The 6fπ level of CaH²⁰⁺ at R = 1.5 bohr

An electron in ℝ³ has H = −½Δ − 20/r_A − 1/r_B in atomic units, with A and B fixed 1.5 apart. In ξ = (r_A+r_B)/1.5 and η = (r_B−r_A)/1.5, 6fπ has axial angular momentum m = 1, 2 nodes in ξ and 2 nodes in η. We enclose the 6fπ eigenvalue E.

Bounds are rounded outwards (lower ones down, upper ones up). Gaps and percentages come from the printed numbers, unless stated otherwise.

At R = 0 the level is the 6f state of charge 21, at −49/8. 4pπ, 5dπ and 6fπ never cross, so at large R they end at −25/2 (n = 4 on A), −8 (n = 5 on A) and −50/9 (n = 6 on A), 6fπ with parabolic numbers n₁ = 2, n₂ = 2.

With E = −(8/9)p², 2r_Ar_B(H−E) splits into
X = −∂(ξ²−1)∂ + 1/(ξ²−1) + p²(ξ²−1) − 31.5ξ on ξ > 1 and Y = −∂(1−η²)∂ + 1/(1−η²) + p²(1−η²) − 28.5η on |η| < 1.
Let α be X's third eigenvalue, and β Y's third. Both grow with p, and they cancel at the p of 6fπ. So any p and λ with α ≥ λ ≥ −β prove E ≥ −(8/9)p², and the reverse inequalities prove the reverse.

For a lower bound take p = 2.61 and λ = −16.7, and put ν = 31.5/2p = 175/29 and x = 5.22(ξ−1). Expand in Laguerre functions, f = √x e^(−x/2) Σ cₖLₖ⁽¹⁾(x), whose squared norms go as the binomials C(k+1,1). X is the diagonal 10.44(k+1) − ν(ν−1) − 31.5, plus D†D with D = x d/dx + x/2 − 146/29, minus 2.61/(x+10.44). D†D is a sum of squares that link neighbouring k. The last term is −1/4 plus more squares, since f²x/(x+10.44) is the minimum of (f−d)² + xd²/10.44 over a second series d with coefficients dₖ. Dropping the squares that reach k ≥ 5 can only lower X + 16.7. It leaves a diagonal tail ≥ 17.2 and this form, exact in the proof and rounded here:
−34.99c₀² − 49.10c₁² − 42.33c₂² − 14.68c₃² + 33.85c₄² + (4.534c₀ + 2c₁)² + 2(3.534c₁ + 3c₂)² + 3(2.534c₂ + 4c₃)² + 4(1.534c₃ + 5c₄)² + 0.25(c₀ − d₀)² + 0.5(c₁ − d₁)² + 0.75(c₂ − d₂)² + (c₃ − d₃)² + 1.25(c₄ − d₄)² + 0.04789(d₀ − d₁)² + 0.1437(d₁ − d₂)² + 0.2874(d₂ − d₃)² + 0.4789(d₃ − d₄)².
Gaussian elimination, here and below on the exact form, gives the pivots 0.298 (d₀), −14.4 (c₀), 0.684 (d₁), −14.3 (c₁), 1.15 (d₂), 26.4 (c₂), 1.69 (d₃), 8.39 (c₃), 1.59 (d₄), 22.6 (c₄). Each negative one counts an eigenvalue under λ, and with 2 negative pivots, α ≥ −16.7.

On series Σ (2l+1)uₗPₗ⁽¹⁾(η) of associated Legendre functions, Y − 16.7 has the form Σ C(l+1,2)[(2l+1)(l²+l−45.2)uₗ² + 28.5(l+2)(uₗ−uₗ₊₁)² + 6.8121(l+2)(l+3)(uₗ−uₗ₊₂)²/(2l+3)]. Dropping the squares that reach l ≥ 9 leaves a tail ≥ 44.8 and this symmetric 8×8 band matrix:
l | diagonal | to l+1 | to l+2 | pivot
1 | −27.75 | −85.5 | −16.35 | −27.8
2 | −102.1 | −342 | −58.39 | 161
3 | −44.81 | −855 | −136.2 | −562
4 | 615.5 | −1710 | −260.1 | 2235
5 | 2771 | −2993 | −440.2 | 1827
6 | 7854 | −4788 | −686.7 | 2344
7 | 16946 | −7182 | – | 3697
8 | 24270 | – | – | 3083
With 2 negative pivots, β ≥ 16.7 and E ≥ −(8/9)(2.61)² ≥ −6.056.

For an upper bound keep every square, but set the coefficients with k ≥ 5 or l ≥ 9 to zero, which can only raise α and β. At p = 2.59, λ = −17 and ν = 225/37, X + 17 gives
−35.29c₀² − 49.86c₁² − 43.71c₂² − 16.83c₃² + 30.76c₄² + (4.581c₀ + 2c₁)² + 2(3.581c₁ + 3c₂)² + 3(2.581c₂ + 4c₃)² + 4(1.581c₃ + 5c₄)² + 5(0.5811c₄)² + 0.25(c₀ − d₀)² + 0.5(c₁ − d₁)² + 0.75(c₂ − d₂)² + (c₃ − d₃)² + 1.25(c₄ − d₄)² + 0.04826(d₀ − d₁)² + 0.1448(d₁ − d₂)² + 0.2896(d₂ − d₃)² + 0.4826(d₃ − d₄)² + 0.7239d₄²,
with pivots 0.298 (d₀), −14.3 (c₀), 0.685 (d₁), −14.2 (c₁), 1.15 (d₂), 26.8 (c₂), 1.70 (d₃), 5.99 (c₃), 2.31 (d₄), −33.3 (c₄), so α < −17. Y − 17 gives Σ C(l+1,2)[(2l+1)(l²+l−45.5)uₗ² + 28.5(l+2)(uₗ−uₗ₊₁)² + 6.7081(l+2)(l+3)(uₗ−uₗ₊₂)²/(2l+3)]:
l | diagonal | to l+1 | to l+2 | pivot
1 | −28.90 | −85.5 | −16.10 | −28.9
2 | −107.5 | −342 | −57.50 | 145
3 | −59.74 | −855 | −134.2 | −647
4 | 583.6 | −1710 | −256.1 | 2020
5 | 2713 | −2993 | −433.4 | 1614
6 | 7757 | −4788 | −676.2 | 1445
7 | 17808 | −7182 | – | −4341
8 | 35734 | – | – | 57641
With 3 negative pivots, β < 17 and E < −5.962.

Keeping N Laguerre and L Legendre terms, and tuning p, gives these bounds on E. The spreads are the distances between the two bounds on α, and on β, at the true p.
N | L | α spread | β spread | lower | upper | gap/(−E) | time
0 | 0 | – | – | −19.5 | none | – | 6 ms
4 | 4 | 0.6 | 22 | −9.63 | −4.87 | 79% | 8 ms
4 | 6 | 0.6 | 4 | −6.57 | −5.82 | 12% | 8 ms
5 | 8 | 0.005 | 0.1 | −6.036 | −6.015 | 0.35% | 7 ms
5 | 10 | 0.005 | 0.0005 | −6.01790 | −6.01693 | 0.016% | 9 ms
6 | 10 | 1×10⁻⁵ | 0.0005 | −6.017564 | −6.017475 | 0.0015% | 7 ms
6 | 12 | 1×10⁻⁵ | 7×10⁻⁷ | −6.0174833 | −6.0174807 | 4.3×10⁻⁵% | 10 ms
8 | 12 | 9×10⁻⁹ | 7×10⁻⁷ | −6.01748226 | −6.01748213 | 2.2×10⁻⁶% | 10 ms
The first row, with no squares, solves 12p + 15.75/p − 248.0625/p² = 48.25. With long cuts but one whole group of squares omitted, the bound is −12.9 without 28.5(1−η) (114% too low), −7.93 without D†D (32% too low), −7.02 without p²(1−η²) (17% too low) and −6.030 without the differences of the dₖ (0.21% too low).

Uncertified, the eigenfunctions of X and Y for 6fπ have ⟨ξ⟩ = 2.135, ⟨ξ²⟩ = 5.757, ⟨η⟩ = 0.196 and ⟨η²⟩ = 0.265. So ⟨1/r_A⟩ = (4/3)(2.135 + 0.196)/(5.757 − 0.265) = 0.566, ⟨1/r_B⟩ = (4/3)(2.135 − 0.196)/(5.757 − 0.265) = 0.471. Their unrounded values give ⟨−½Δ⟩ = 5.77 and, by the virial theorem, dE/dR = 0.17.

Changing the number of ξ nodes from 2, cuts that reach a gap of 0.01% before rounding give:
level | ξ, η nodes | p | N | L | E
4fπ | 0, 2 | 3.9 | 3 | 11 | [−13.412, −13.410]
5fπ | 1, 2 | 3.1 | 5 | 10 | [−8.6339, −8.6334]
6fπ | 2, 2 | 2.6 | 6 | 10 | [−6.0176, −6.0174]
7fπ | 3, 2 | 2.2 | 7 | 10 | [−4.4324, −4.4322]
8fπ | 4, 2 | 2.0 | 9 | 9 | [−3.4002, −3.3998]
Written as −441/(2(n−δ)²), their midpoints have the quantum defects δ ≈ −0.055, −0.054, −0.053, −0.053 and −0.053.